Nucleation of superconductivity at a surface in a stepped magnetic field

The linearized Ginzburg–Landau operator H = −∂²/∂x² + (−i∂/∂y − A(x))² + V(x) acts in the continuum half-plane, with ∂ψ/∂x = 0 at x = 0. The field B = A′ is 0.5 for 0 < x < 1 and 1 for x > 1, and A(0) = 0. V is −0.5 for 0 < x < 1, and otherwise 0. Enclose E, the bottom of the spectrum.

Bounds are rounded outwards (lower ones down, upper ones up), and the least values of G and the parabolas' minima are rounded down. Gaps come from the printed numbers.

Here A = ½x and x − 0.5 in turn. For ψ = e^(iky)f(x), the potential for f is (A − k)² + V, with lowest level E(k).

From above, take f = 55 − 12x − 4x² on 0 < x < 2.5, and 0 elsewhere.
x | ∫f² | ∫f′² | ∫Af² | ∫A²f²
0 to 1 | 34403/15 | 784/3 | 30611/60 | 66929/420
1 to 2.5 | 8523/10 | 1032 | 30681/40 | 214803/280
The best k is ⟨A⟩ ≈ 0.4060, with energy 0.4111 + 0.2945 − 0.1648 − 0.3645 (the last from V), so E ≤ 0.177.

At k = 0.4, for any continuous F, expanding ∫(f′ + Ff)² ≥ 0 bounds E(k) by the least of G = F′ − F² + (A − 0.4)² + V.
x | F | G | least
0 to 0.25 | 0.48x | 0.14 − 0.4x + 0.0196x² | 0.041
0.25 to 0.5 | −0.02 + 0.56x | 0.2196 − 0.3776x − 0.0636x² | 0.014
0.5 to 0.75 | −0.1 + 0.72x | 0.37 − 0.256x − 0.2684x² | 0.027
0.75 to 1 | −0.31 + x | 0.5639 + 0.22x − 0.75x² | 0.033
1 to 1.25 | 0.09 + 0.6x | 1.4019 − 1.908x + 0.64x² | 0.016
1.25 to 1.5 | −0.01 + 0.68x | 1.4899 − 1.7864x + 0.5376x² | 0.019
1.5 to 1.75 | −0.07 + 0.72x | 1.5251 − 1.6992x + 0.4816x² | 0.026
1.75 to 2 | −0.07 + 0.72x | 1.5251 − 1.6992x + 0.4816x² | 0.026
above 2 | −0.43 + 0.9x | 1.5251 − 1.026x + 0.19x² | 0.140
The boundary term has the right sign, as F(0) = 0 ≥ 0, so E(0.4) ≥ 0.014, against an uncertified estimate of 0.097.

Outside −2.5 ≤ k ≤ 3, |A − k| ≥ 2.5 for 0 ≤ x ≤ 1. Any zero of A − k then has 2.5 magnetic lengths of uniform field on each side. Cut out with Neumann ends, that oscillator starts above 0.98|B|, and the potential is higher everywhere else, so E(k) ≥ 0.98. In between, E(k) − k² is a minimum of functions linear in k, so it's concave and lies above its chords. Fine step potentials bound E(k) at each node:
k | E(k) ≥ | parabola below E back to the last node (rounded) | its minimum
−2.5 | 7.831 | – | –
0.3 | 0.105 | k² − 0.5593k + 0.1828 | 0.104 at 0.28
0.5 | 0.103 | k² − 0.8100k + 0.2580 | 0.093 at 0.41
1 | 0.348 | k² − 1.0100k + 0.3580 | 0.102 at 0.51
1.8 | 0.913 | k² − 2.0938k + 1.4418 | 0.345 at 1.05
3 | 0.999 | k² − 4.7283k + 6.1840 | 0.594 at 2.36
The weakest stretch, 0.3 to 0.5, gives E ≥ 0.093.

Finite elements at k = 0.406 give E ≤ 0.096749. Adding nodes where the bound is weakest, with each E(k) bounded to five places:
nodes | weakest k | lower | gap/max abs(B) | seconds
2 | 0.87 | −3.6 | 3.7 | 0.5
4 | 0.32 | −0.12 | 0.22 | 0.9
7 | 0.40 | 0.09655 | 2.0e-4 | 1
8 | 0.42 | 0.096690 | 5.9e-5 | 2
With 8 nodes, the parabolas stay above the unrounded upper bound outside [0.39, 0.5], so any minimizing k lies there.

At k = 0.406, ⟨x⟩ ≈ 0.70, ⟨(A − k)²⟩ ≈ 0.139 and E″ ≈ 1.6, and the regions hold 0.7430 and 0.2570 of the state (uncertified). The band dips at least 0.903 below the bulk Landau level 1.